Lattice gas on the star lattice, with V₁, V₂, V₃ and W

The infinite star lattice has sites (0,−5), (−5,0), (5,0), (3,1), (1,3), (0,5), repeated with periods (4,4) and (−4,8), with metric R² = x² + xy + y². Each site has an occupation n = 0 or 1, and H = Σ V nᵢnⱼ + Σ W nᵢnⱼnₖ, counting each pair once, with couplings labelled by symmetry class. W acts on every image of the equilateral triangle (4,−1), (5,0), (3,1) (1/3 per site).

class | R² | example | pairs per site
1 | 3 | (5,0) to (3,1) | 1
2 | 4 | (3,1) to (1,3) | 1/2
3 | 13 | (5,0) to (1,3) | 2

Bound the least energy per site E₀ at each density θ from 0 to 1, for (V₁, V₂, V₃, W) = (3, 1, 2, 1), (6, 3, 1, 3), (8, 5, 1, −3), (12, 7, 3, −3) and (5, 4, 1, −1).

With spatial averages θ = ⟨n⟩, P = ⟨nᵢnⱼ⟩ and T = ⟨nᵢnⱼnₖ⟩, the energy per site is E = V₁P₁ + (1/2)V₂P₂ + 2V₃P₃ + (1/3)WT. An inequality that holds in every state of a small cluster can be averaged over all the cluster's symmetry images. That makes it a linear constraint on these moments in any configuration, periodic or not. Below, a, b, c, … are the values on a cluster's sites, in order, and brackets give the classes of their pairs. Coexisting domains of two structures attain the chord between their points (θ, E). Kanamori's method proves a chord to be E₀ by writing E minus the chord as a sum of nonnegative terms.

For (3, 1, 2, 1), E = 3P₁ + (1/2)P₂ + 4P₃ + (1/3)T. A search of periodic cells suggests these structures, with moments (θ, P₁, P₂, P₃, T):
I: the empty lattice; (0, 0, 0, 0, 0); E = 0
II: particles only at (−1,−3), (4,−3), (7,0), (−4,3), (1,3), (1,8), with periods (8,8), (−8,16) (24-site cell); (1/4, 0, 0, 0, 0); E = 0
III: particles only where x ≡ 0 mod 2 (6-site cell); (1/3, 0, 1/3, 0, 0); E = 1/6
IV: particles only where x + y ≡ 0, 3, 5 mod 8 (12-site cell); (1/2, 1/6, 1/6, 1/6, 0); E = 5/4
V: vacancies only where x + y ≡ 0 mod 2 (6-site cell); (2/3, 1/3, 2/3, 1/3, 0); E = 8/3
VI: vacancies only at (−1,−3), (4,−3), (7,0), (−4,3), (1,3), (1,8), with periods (8,8), (−8,16) (24-site cell); (3/4, 1/2, 1/2, 1/2, 1/4); E = 23/6
VII: the full lattice; (1, 1, 1, 1, 1); E = 47/6

Chord I–II is exact, as E = 3P₁ + (1/2)P₂ + 4P₃ + (1/3)T ≥ 0.
On the 4-site cluster a (4,−1), b (5,0), c (3,1), d (1,3) [ab, ac, bc in class 1; cd in 2; ad, bd in 3], the integer N = a+b+c+d has ⟨N⟩ = 4θ and ⟨N²⟩ = 4θ + 6P₁ + 2P₂ + 4P₃, so (N−1)(N−2) ≥ 0 gives L₁ = 1 − 4θ + 3P₁ + P₂ + 2P₃ ≥ 0.
Chord II–III is exact, as E − (2θ − 1/2) = (1/2)L₁ + (3/2)P₁ + 3P₃ + (1/3)T ≥ 0.
On the triangle a (4,−1), b (5,0), c (1,3) [ab in 1; ac, bc in 3], (a+b+c−1)(a+b+c−2) ≥ 0 gives L₂ = 1 − 3θ + P₁ + 2P₃ ≥ 0.
Chord III–IV is exact, as E − ((13/2)θ − 2) = (1/2)L₁ + (3/2)L₂ + (1/3)T ≥ 0.
On the sites of L₁, N = a+b+c+d has ⟨N⟩ = 4θ and ⟨N²⟩ = 4θ + 6P₁ + 2P₂ + 4P₃, so (N−2)(N−3) ≥ 0 gives L₃ = 3 − 8θ + 3P₁ + P₂ + 2P₃ ≥ 0.
Chord IV–V is exact, as E − ((17/2)θ − 3) = (3/2)L₂ + (1/2)L₃ + (1/3)T ≥ 0.
On (5,0), (1,3) [in class 3], L₄ = ⟨(1−a)(1−b)⟩ = 1 − 2θ + P₃ ≥ 0.
On (5,0), (3,1) [in class 1], L₅ = ⟨(1−a)(1−b)⟩ = 1 − 2θ + P₁ ≥ 0.
On (4,−1), (5,0), (3,1) [all pairs in class 1; abc in T], ⟨a(1−b)(1−c) + b(1−a)(1−c) + c(1−a)(1−b)⟩ = 3θ − 6P₁ + 3T, so L₆ = θ − 2P₁ + T ≥ 0.
Chord V–VI is exact, as E − (14θ − 20/3) = (1/2)L₃ + 3L₄ + (13/6)L₅ + (1/3)L₆ ≥ 0.
On (3,1), (1,3) [in class 2], L₇ = ⟨(1−a)(1−b)⟩ = 1 − 2θ + P₂ ≥ 0.
Chord VI–VII is exact, as E − (16θ − 49/6) = 4L₄ + (11/3)L₅ + (1/3)L₆ + (1/2)L₇ ≥ 0.

So at chemical potential μ the ground state has θ = 1/4 for 0 < μ < 2, θ = 1/3 for 2 < μ < 13/2, θ = 1/2 for 13/2 < μ < 17/2, θ = 2/3 for 17/2 < μ < 14 and θ = 3/4 for 14 < μ < 16. A linear program at fixed θ also bounds E₀, starting from the range that the one-site moment leaves each term alone (Fréchet's inequalities). The table gives its bound at the θ of II, III, IV, V and VI as larger clusters are admitted, and the worst gap there, relative to the 62/81 by which V beats a random arrangement with the same θ, which has E = 278/81.

θ | 1/4 | 1/3 | 1/2 | 2/3 | 3/4 | gap
each term alone (Fréchet) | 0 | 0 | 0 | 5/2 | 23/6 | 163%
plus L on ≤ 3 sites | 0 | 0 | 1 | 5/2 | 23/6 | 33%
plus L on ≤ 4 sites | 0 | 1/6 | 5/4 | 8/3 | 23/6 | 0

For (6, 3, 1, 3), E = 6P₁ + (3/2)P₂ + 2P₃ + T. The candidates are:
I: θ = 0, E = 0
II: θ = 1/4, E = 0
VIII: particles only where y ≡ 3 mod 4 (6-site cell); (1/3, 0, 0, 1/6, 0); E = 1/3
IX: particles only at (3,−4), (4,−3), (−3,−1), (5,0), (−4,3), (1,3), (−3,4), (0,7), with periods (12,0), (0,12) (18-site cell); (4/9, 1/9, 0, 2/9, 0); E = 10/9
IV: θ = 1/2, E = 19/12
X: vacancies only at (3,−4), (4,−3), (−3,−1), (5,0), (−4,3), (1,3), (−3,4), (0,7), with periods (12,0), (0,12) (18-site cell); (5/9, 2/9, 1/9, 1/3, 0); E = 13/6
XI: vacancies only where y ≡ 3 mod 4 (6-site cell); (2/3, 1/3, 1/3, 1/2, 0); E = 7/2
VI: θ = 3/4, E = 5
VII: θ = 1, E = 21/2

Chord I–II is exact, as E = 6P₁ + (3/2)P₂ + 2P₃ + T ≥ 0.
Chord II–VIII is exact, as E − (4θ − 1) = L₁ + 3P₁ + (1/2)P₂ + T ≥ 0.
On (4,−1), (5,0), (3,1) [all pairs in class 1], (a+b+c−1)(a+b+c−2) ≥ 0 gives L₈ = 1 − 3θ + 3P₁ ≥ 0.
Chord VIII–IX is exact, as E − (7θ − 2) = L₁ + L₈ + (1/2)P₂ + T ≥ 0.
On (5,0), (3,1), (1,3) [ab in 1; bc in 2; ac in 3], (a+b+c−1)(a+b+c−2) ≥ 0 gives L₉ = 1 − 3θ + P₁ + P₂ + P₃ ≥ 0.
Chord IX–IV is exact, as E − ((17/2)θ − 8/3) = (1/2)L₁ + (7/6)L₈ + L₉ + T ≥ 0.
Chord IV–X is exact, as E − ((21/2)θ − 11/3) = (1/2)L₃ + (7/6)L₈ + L₉ + T ≥ 0.
Chord X–XI is exact, as E − (12θ − 9/2) = L₃ + (1/2)L₇ + L₈ + T ≥ 0.
Chord XI–VI is exact, as E − (18θ − 17/2) = L₃ + 5L₅ + L₆ + (1/2)L₇ ≥ 0.
Chord VI–VII is exact, as E − (22θ − 23/2) = 2L₄ + 8L₅ + L₆ + (3/2)L₇ ≥ 0.
So θ = 1/4 for 0 < μ < 4, θ = 1/3 for 4 < μ < 7, θ = 4/9 for 7 < μ < 17/2, θ = 1/2 for 17/2 < μ < 21/2, θ = 5/9 for 21/2 < μ < 12, θ = 2/3 for 12 < μ < 18 and θ = 3/4 for 18 < μ < 22. At θ = 2/3 the linear program's bound, with Fréchet's inequalities always kept, drops from 7/2 to 19/6 without L₃. No other single L matters there.

For (8, 5, 1, −3), E = 8P₁ + (5/2)P₂ + 2P₃ − T. The candidates are:
I: θ = 0, E = 0
II: θ = 1/4, E = 0
VIII: θ = 1/3, E = 1/3
IX: θ = 4/9, E = 4/3
XII: particles only where 2x + y ≡ 1, 2 mod 6 (6-site cell); (1/2, 1/6, 0, 1/3, 0); E = 2
X: θ = 5/9, E = 49/18
XI: θ = 2/3, E = 9/2
VI: θ = 3/4, E = 6
VII: θ = 1, E = 23/2

On the sites of L₆, ⟨ab(1−c) + ac(1−b) + bc(1−a)⟩ = 3P₁ − 3T, so L₁₀ = P₁ − T ≥ 0.
Chord I–II is exact, as E = L₁₀ + 7P₁ + (5/2)P₂ + 2P₃ ≥ 0.
Chord II–VIII is exact, as E − (4θ − 1) = L₁ + L₁₀ + 4P₁ + (3/2)P₂ ≥ 0.
On the sites of L₆, L₁₁ = ⟨(1−a)(1−b)(1−c)⟩ = 1 − 3θ + 3P₁ − T ≥ 0.
Chord VIII–IX is exact, as E − (9θ − 8/3) = L₁ + (2/3)L₈ + L₁₁ + (3/2)P₂ ≥ 0.
Chord IX–XII is exact, as E − (12θ − 4) = L₈ + 2L₉ + L₁₁ + (1/2)P₂ ≥ 0.
Chord XII–X is exact, as E − (13θ − 9/2) = (1/2)L₇ + L₈ + 2L₉ + L₁₁ ≥ 0.
Chord X–XI is exact, as E − (16θ − 37/6) = L₃ + (3/2)L₇ + (2/3)L₈ + L₁₁ ≥ 0.
Chord XI–VI is exact, as E − (18θ − 15/2) = L₃ + 2L₅ + (3/2)L₇ + L₁₁ ≥ 0.
Chord VI–VII is exact, as E − (22θ − 21/2) = 2L₄ + 5L₅ + (5/2)L₇ + L₁₁ ≥ 0.
So θ = 1/4 for 0 < μ < 4, θ = 1/3 for 4 < μ < 9, θ = 4/9 for 9 < μ < 12, θ = 1/2 for 12 < μ < 13, θ = 5/9 for 13 < μ < 16, θ = 2/3 for 16 < μ < 18 and θ = 3/4 for 18 < μ < 22. At θ = 4/9 the linear program's bound drops from 4/3 to 11/9 without L₁₁. No other single L matters there.

For (12, 7, 3, −3), E = 12P₁ + (7/2)P₂ + 6P₃ − T. The candidates are:
I: θ = 0, E = 0
II: θ = 1/4, E = 0
VIII: θ = 1/3, E = 1
IX: θ = 4/9, E = 8/3
IV: θ = 1/2, E = 43/12
X: θ = 5/9, E = 91/18
VI: θ = 3/4, E = 21/2
VII: θ = 1, E = 41/2

Chord I–II is exact, as E = L₁₀ + 11P₁ + (7/2)P₂ + 6P₃ ≥ 0.
Chord II–VIII is exact, as E − (12θ − 3) = 3L₁ + L₁₀ + 2P₁ + (1/2)P₂ ≥ 0.
Chord VIII–IX is exact, as E − (15θ − 4) = 3L₁ + L₁₁ + (1/2)P₂ ≥ 0.
Chord IX–IV is exact, as E − ((33/2)θ − 14/3) = (5/2)L₁ + (1/6)L₈ + L₉ + L₁₁ ≥ 0.
Chord IV–X is exact, as E − ((53/2)θ − 29/3) = (5/2)L₃ + (1/6)L₈ + L₉ + L₁₁ ≥ 0.
Chord X–VI is exact, as E − (28θ − 21/2) = 3L₃ + (1/2)L₇ + L₁₁ ≥ 0.
Chord VI–VII is exact, as E − (40θ − 39/2) = 6L₄ + 9L₅ + (7/2)L₇ + L₁₁ ≥ 0.
So θ = 1/4 for 0 < μ < 12, θ = 1/3 for 12 < μ < 15, θ = 4/9 for 15 < μ < 33/2, θ = 1/2 for 33/2 < μ < 53/2, θ = 5/9 for 53/2 < μ < 28 and θ = 3/4 for 28 < μ < 40. At θ = 1/2 the linear program's bound drops from 43/12 to 7/2 without L₉ and 41/12 without L₁₁. No other single L matters there.

For (5, 4, 1, −1), E = 5P₁ + 2P₂ + 2P₃ − (1/3)T. The candidates are:
I: θ = 0, E = 0
II: θ = 1/4, E = 0
VIII: θ = 1/3, E = 1/3
IX: θ = 4/9, E = 1
X: θ = 5/9, E = 2
XI: θ = 2/3, E = 10/3
VI: θ = 3/4, E = 53/12
VII: θ = 1, E = 26/3

Chord I–II is exact, as E = (1/3)L₁₀ + (14/3)P₁ + 2P₂ + 2P₃ ≥ 0.
Chord II–VIII is exact, as E − (4θ − 1) = L₁ + (1/3)L₁₀ + (5/3)P₁ + P₂ ≥ 0.
Chord VIII–IX is exact, as E − (6θ − 5/3) = L₁ + (1/3)L₈ + (1/3)L₁₁ + P₂ ≥ 0.
Chord IX–X is exact, as E − (9θ − 3) = (2/3)L₈ + 2L₉ + (1/3)L₁₁ ≥ 0.
Chord X–XI is exact, as E − (12θ − 14/3) = L₃ + L₇ + (1/3)L₈ + (1/3)L₁₁ ≥ 0.
Chord XI–VI is exact, as E − (13θ − 16/3) = L₃ + L₅ + L₇ + (1/3)L₁₁ ≥ 0.
Chord VI–VII is exact, as E − (17θ − 25/3) = 2L₄ + 4L₅ + 2L₇ + (1/3)L₁₁ ≥ 0.
So θ = 1/4 for 0 < μ < 4, θ = 1/3 for 4 < μ < 6, θ = 4/9 for 6 < μ < 9, θ = 5/9 for 9 < μ < 12, θ = 2/3 for 12 < μ < 13 and θ = 3/4 for 13 < μ < 17. At θ = 4/9 the linear program's bound drops from 1 to 26/27 without L₁₁. No other single L matters there.

The searches whose results were kept took 0.3 s.